Lowest level of a polyomino of 13 squares with free, hard and attractive walls

· A · B C
D E F G H
I J K · ·
L · M · ·

In the union of these 13 unit squares, a particle has the energy ∫|∇ψ|² + ∮αψ², so that ∂ψ/∂n + αψ = 0 on the boundary. Here α = −1.5 along the top of D; α = ∞ (hard, ψ = 0) along the left of A and the top of F; and α = 0 (free, or Neumann) on every other wall. Bound the lowest eigenvalue λ, in the continuum, and decide its sign. Also bound s = ∫ψ² over the wall with α = −1.5, for the normalized ground state.

Bounds are rounded outwards (lower ones down, upper ones up). Gaps and the bounds on s come from the printed numbers.

Along a straight run of squares, the energy per unit probability is at least the lowest level of an interval with the same length and end coefficients.

direction | runs | length | α at the ends | level ≥
along x | A | 1 | 0, ∞ | 2.467
along x | BC | 2 | 0, 0 | 0
along x | DEFGH | 5 | 0, 0 | 0
along x | IJK | 3 | 0, 0 | 0
along x | L, M | 1 | 0, 0 | 0
along y | AEJ | 3 | 0, 0 | 0
along y | BG, CH | 2 | 0, 0 | 0
along y | DIL | 3 | −1.5, 0 | −2.252
along y | FKM | 3 | 0, ∞ | 0.274

No square's two runs are cheaper than D's, so slicing gives λ ≥ −2.252.

From above, try a piecewise bilinear ψ with these corner values:

 ·  0  0  0  0  1
20  0  0  0  1  1
 6  6  3  2  1  1
 6  6  4  3  ·  ·
 6  6  4  4  ·  ·

Summed over A to M, ∫|∇ψ|² = (0 + 4 + 4 + 1096 + 144 + 40 + 10 + 0 + 0 + 40 + 12 + 0 + 4)/6 = 677/3 and ∫ψ² = (0 + 4 + 22 + 2752 + 252 + 76 + 40 + 36 + 1296 + 832 + 330 + 1296 + 508)/36 = 1861/9. The integral of ψ² is 400/3 where α = −1.5. So λ ≤ 231/1861 ≤ 0.1242.

Hersch's method gives each shared edge its own number p, and adds p∫ψ² over that edge to the energy on one side and −p∫ψ² on the other, which changes nothing in total. Each square then separates into intervals with these Robin coefficients at their ends (α at walls), and λ is at least the lowest square's level. The table gives each interval's two coefficients and its ground state, with rounded constants and coordinates measured within the square, and adds up the exact levels, each rounded down.

square | x ends: ground state | y ends: ground state | level ≥
A | (∞, 0): sin(πx/2) | (−1.8, 0): cosh(1.88(1−y)) | 2.467 − 3.554 = −1.087
B | (0, 0.7): cos(0.751x) | (−1.1, 0): cosh(1.28(1−y)) | 0.563 − 1.647 = −1.084
C | (−0.7, 0): cosh(0.948(1−x)) | (−0.2, 0): cosh(0.463(1−y)) | −0.898 − 0.215 = −1.113
D | (0, 1.8): cos(1.04x) | (1.2, −1.5): cosh(1.52y + 1.1) | 1.091 − 2.302 = −1.211
E | (−1.8, 1.7): cosh(1.80(1−x) + 1.8) | (1, 1.8): cos(1.48y − 0.59) | −3.251 + 2.184 = −1.067
F | (−1.7, 1.3): cosh(1.72(1−x) + 0.99) | (−0.3, ∞): sin(1.35(1−y)) | −2.942 + 1.829 = −1.113
G | (−1.3, 0.9): cosh(1.34(1−x) + 0.82) | (0, 1.1): cos(0.890y) | −1.784 + 0.792 = −0.992
H | (−0.9, 0): cosh(1.12(1−x)) | (0, 0.2): cos(0.433y) | −1.247 + 0.187 = −1.060
I | (0, 0.4): cos(0.593x) | (0.8, −1.2): cosh(1.24y + 0.76) | 0.351 − 1.548 = −1.197
J | (−0.4, 1.3): sin(0.539(1−x) + 0.39) | (0, −1): cosh(1.20y) | 0.290 − 1.440 = −1.150
K | (−1.3, 0): cosh(1.45(1−x)) | (0.8, 0.3): cos(0.981y − 0.68) | −2.106 + 0.962 = −1.144
L | (0, 0): 1 | (0, −0.8): cosh(1.03y) | −1.066
M | (0, 0): 1 | (0, −0.8): cosh(1.03y) | −1.066

Hence λ ≥ −1.211, set by D. Subdividing tightens this. Each row below uses the optimal p on its grid for the lower bound, and Rayleigh–Ritz with piecewise biquadratic functions for the upper one. The best trial state's kinetic energy is 2.76. Graded parts grow as 1:3:5:… from both ends.

parts per side | numbers p | functions | lower | upper | gap/kinetic energy | time
1 | 15 | 69 | −1.193 | −0.512 | 25% | 8 ms
2 equal | 82 | 243 | −1.065 | −0.629 | 16% | 30 ms
4 graded | 372 | 903 | −0.924 | −0.724 | 7.2% | 60 ms
8 graded | 1576 | 3471 | −0.849 | −0.761 | 3.2% | 0.2 s
16 graded | 6480 | 13599 | −0.813 | −0.776 | 1.3% | 0.8 s

The attraction pulls λ below zero, which row 1 above is the first to prove.

If α = −1.5 is changed to β, the old ground state shows that the new level is at most −0.776 + (β + 1.5)s.

β | lower | upper | hence
−2.25 | −3.339 | −3.276 | s ≤ 3.42
−1.65 | −1.215 | −1.157 | s ≤ 2.93
−1.35 | −0.501 | −0.453 | s ≥ 1.83
−0.75 | 0.112 | 0.129 | s ≥ 1.18

The best biquadratic trial state has s = 2.36.